Quantum bond vibrations in an acyclic C₁₃H₁₅ skeleton

In a Su–Schrieffer–Heeger model without Coulomb terms, 13 π electrons in all, each of spin ½, move on 13 carbon atoms, bonded along 1–2–3–4–5–6–7–8–9–10, 3–13, 6–12, 7–11. The one-electron matrix h has −t on each of the 12 bonds, and each t is the coordinate of its own untruncated oscillator, with the potential (t − 1)²/κ and the quantum ω. In units of an unstrained bond's hopping, κ = 0.8 and ω = 0.1. Enclose the ground energy E, counted from the free oscillators' zero-point energy.

Bounds are rounded outwards (lower ones down, upper ones up), and both terms of a bond's energy are rounded so as to lower it. The tables' gaps come from the printed numbers.

At t = 1, det(x + h) = x(x − 1)(x + 1)(x¹⁰ − 11x⁸ + 41x⁶ − 59x⁴ + 27x² − 3). The occupied Hückel levels are −2.155, −1.890, −1.445, −1.000, −0.729, −0.403, 0, the last singly, which before rounding give −15.246. A Lewis structure that doubles 1–2, 3–13, 4–5, 6–12, 7–11, 9–10, at t = 1.8, gives E ≤ −6·2.8 = −16.8.

At any geometry the electrons' energy is at least −tr|X|, with X = h − μ, and tr|X| ≤ tr(A + XA⁻¹X)/2 for every matrix A > 0. That is quadratic in the t's, so H lies above a set of softened harmonic oscillators. For μ = 0 and a diagonal A, each atom adds −A/2. A bond gains −ct², with c the mean of 1/A on its two atoms, and its ground energy is −c/(1 − κc) + (ω/2)(√(1 − κc) − 1).
A = 2.2, as in McClelland's bound, gives E ≥ −13·1.1 − 12(0.7143 + 0.0102) = −22.994. Better, take A = 1.7 on the five atoms with one bond, 2.2 on the five atoms with two bonds and 2.7 on the three atoms with three bonds:
two bonds of type 1–2: c = 195/374, 1 − κc = 109/187, energy −0.8945 − 0.0119
three bonds of type 1–3: c = 220/459, 1 − κc = 283/459, energy −0.7774 − 0.0108
two bonds of type 2–2: c = 5/11, 1 − κc = 7/11, energy −0.7143 − 0.0102
four bonds of type 2–3: c = 245/594, 1 − κc = 199/297, energy −0.6156 − 0.0091
one bond of type 3–3: c = 10/27, 1 − κc = 19/27, energy −0.5264 − 0.0081
So E ≥ −(5·1.7 + 5·2.2 + 3·2.7)/2 − 2·0.9064 − 3·0.7882 − 2·0.7245 − 4·0.6247 − 1·0.5345 = −22.4597.

From above, relaxing the bonds to t = 1 + κp, with p the bond order, moves the levels to −3.10, −2.77, −2.24, −1.68, −1.32, −0.87, 0, at an elastic cost of 4.406. From the unrounded levels, that determinant gives E ≤ −19.559, and mixing in states with one phonon and one electron–hole pair gives E ≤ −19.597 (30 ms). The tables give upper minus lower bound relative to the upper bound's gain over Hückel, here 4.351. The choice A = |X|, with μ at the Fermi level, makes the inequality exact at one geometry, but here μ lies on the half-filled level, so |X| is singular. The first two rows are worked above, and the last bound is a separate certificate with a full matrix A.
A | E ≥ | gap
a number | −22.994 | 78%
by number of bonds | −22.4597 | 66%
optimized (40 ms) | −19.975 | 8.7%

The optimized A leaves frequencies of 0.14, 0.25, 0.60, 0.62, 0.67, 0.70, 0.74, 0.77, 0.79, 0.80, 0.82, 0.83 times ω. Against the determinant it loses 0.416, 48% of that in the potential's minimum and 52% in zero-point energy, while the phonon admixture gains 0.038. Uncertified:
bonds | relaxed t | mean t in the lower bound
1–2 | 1.76 | 1.75
2–3 | 1.26 | 1.26
3–4 | 1.28 | 1.28
3–13, 4–5 | 1.70 | 1.69
5–6 | 1.28 | 1.29
6–7 | 1.24 | 1.24
6–12 | 1.71 | 1.70
7–8 | 1.42 | 1.41
7–11 | 1.62 | 1.62
8–9 | 1.45 | 1.44
9–10 | 1.65 | 1.64

one change | range of relaxed t | E ≥, optimized A | E ≤ | gap
ω = 0.03 | as above | −19.822 | −19.570 | 5.8%
ω = 0.3 | as above | −20.379 | −19.663 | 16%
ω = 0.5 | as above | −20.750 | −19.721 | 23%
ω = 1 | as above | −21.597 | −19.837 | 38%
κ = 0.1 | 1.04 to 1.09 | −15.864 | −15.780 | 16%
κ = 0.2 | 1.07 to 1.18 | −16.451 | −16.318 | 12%
κ = 0.3 | 1.10 to 1.28 | −17.035 | −16.858 | 11%
κ = 1.2 | 1.32 to 2.15 | −22.370 | −21.828 | 8.2%
κ = 1.5 | 1.38 to 2.44 | −24.189 | −23.520 | 8.1%